Local energies of the spin-1 Heisenberg J₁–J₂ chain

Each site n ∈ ℤ has a spin Sₙ of length 1 (ħ = 1), and

H = Σₙ [Sₙ·Sₙ₊₁ + 0.5 Sₙ·Sₙ₊₂].

Bound the ground-state energy per site, e, by Barta's inequality with Jastrow functions.

Bounds are rounded outwards (lower ones down, upper ones up), but a fraction's decimal after ≈ is rounded to the nearest. Gaps come from the printed bounds.

No pattern of turns by π about z, repeating every one or two sites, makes all off-diagonal elements negative. So replace each by minus its size, which gives an energy e′ ≤ e. The gaps below include e − e′. The ground state is then nonnegative, so for any ψ > 0, e′ is an average of the local energy Hψ/ψ per site over configurations, and at least its minimum. For spins of length s and z component m, put ψ = φ Π √binomial(2s, s + m). A step from m to m ± 1 then contributes s ∓ m in place of a square root. In patterns, +, 0 and − are m = 1, 0 and −1.

For φ = 1 the local energy is 1.5 on the repeated pattern +, −1.5 on 0, −1 on +0, −2.5 on +− and −2 on ++0−, and a search of all patterns finds nothing lower than −2.5.

For φ = Πₙ u^((Sᶻₙ)²), lowering Sᶻₙ and raising Sᶻₙ₊₁ multiplies φ by u^(−2Sᶻₙ + 2Sᶻₙ₊₁ + 2); lowering Sᶻₙ and raising Sᶻₙ₊₂, by u^(−2Sᶻₙ + 2Sᶻₙ₊₂ + 2) (with the values before the move).

pattern | local energy | at u = 6/5
+ | 1.5 | 1.5000
0 | −1.5u² | −2.1600
+0 | −0.75 − 0.25u² | −1.1100
+− | −0.5 − 2u⁻² | −1.8889
+0− | −1.5 − u⁻² | −2.1944
+00− | −1.25 − 0.5u⁻² − 0.25u² | −1.9572

Each piece of the local energy depends on at most three consecutive spins, so a configuration is a path through overlapping words, and the lowest is a cycle. The table shows a few, including the lowest from a search of them all, the pattern +0−, so e ≥ −79/36 ≈ −2.1944.

For φ = Πₙ u^(SᶻₙSᶻₙ₊₁) v^(SᶻₙSᶻₙ₊₂), lowering Sᶻₙ and raising Sᶻₙ₊₁ multiplies φ by u^(−Sᶻₙ₋₁ + Sᶻₙ − Sᶻₙ₊₁ + Sᶻₙ₊₂ − 1) v^(−Sᶻₙ₋₂ + Sᶻₙ₋₁ − Sᶻₙ₊₂ + Sᶻₙ₊₃); lowering Sᶻₙ and raising Sᶻₙ₊₂, by u^(−Sᶻₙ₋₁ + Sᶻₙ₊₃) v^(−Sᶻₙ₋₂ + Sᶻₙ − Sᶻₙ₊₂ + Sᶻₙ₊₄ − 1).

pattern | local energy | at u = 11/15, v = 13/15
+ | 1.5 | 1.5000
0 | −u⁻¹ − 0.5v⁻¹ | −1.9406
+0 | 0.25 − 0.25v⁻¹ − uv⁻² | −1.0148
+− | −0.5 − 2u³v⁻⁴ | −1.8981
++−− | −0.5 − u⁻¹v⁴ − v³ | −1.9203
++−−0 | −0.3 − 0.4u⁻²v² − 0.2u⁻²v³ − 0.8u⁻¹v² | −1.9202

With words of seven spins, the search finds no cycle below the pattern 0, so e ≥ −1.9406.

A matrix-product state of bond dimension 32 gives e ≤ −1.141. Each row below optimizes one factor for every product of z components of its type and of even degree. The factors printed above were simplified, so a row of the same type can do better. A gap is the distance to −1.141 as a fraction of |e| ≈ 1.141.

products | factors | e ≥ | gap | some lowest patterns | time
one site | 1 | −2.187 | 92% | 0, +0− | 0.01 s
pairs, distance ≤ 1 | 2 | −2.122 | 86% | 0, +0−, +−0 | 0.01 s
pairs, distance ≤ 2 | 3 | −1.924 | 69% | 0, +−, ++−− | 0.02 s
pairs, distance ≤ 3 | 4 | −1.900 | 67% | 0, ++−−, +0−+− | 0.2 s
degree ≤ 4, distance ≤ 2 | 8 | −1.897 | 66% | 0, +−, ++−− | 0.07 s
degree ≤ 4, distance ≤ 3 | 17 | −1.871 | 64% | 0, +−0, ++0−− | 0.6 s

So local energies and that state give −1.871 ≤ e ≤ −1.141. The lower bound comes from the optimized factors of the row “degree ≤ 4, distance ≤ 3”, by a separate certificate that is not printed. For comparison, locally translation-invariant density matrices on six spins give e ≥ −1.170 (0.3 s), a gap of 0.029, which is 25 times narrower than the 0.730 of local energies. Altogether, with those density matrices, −1.170 ≤ e ≤ −1.141.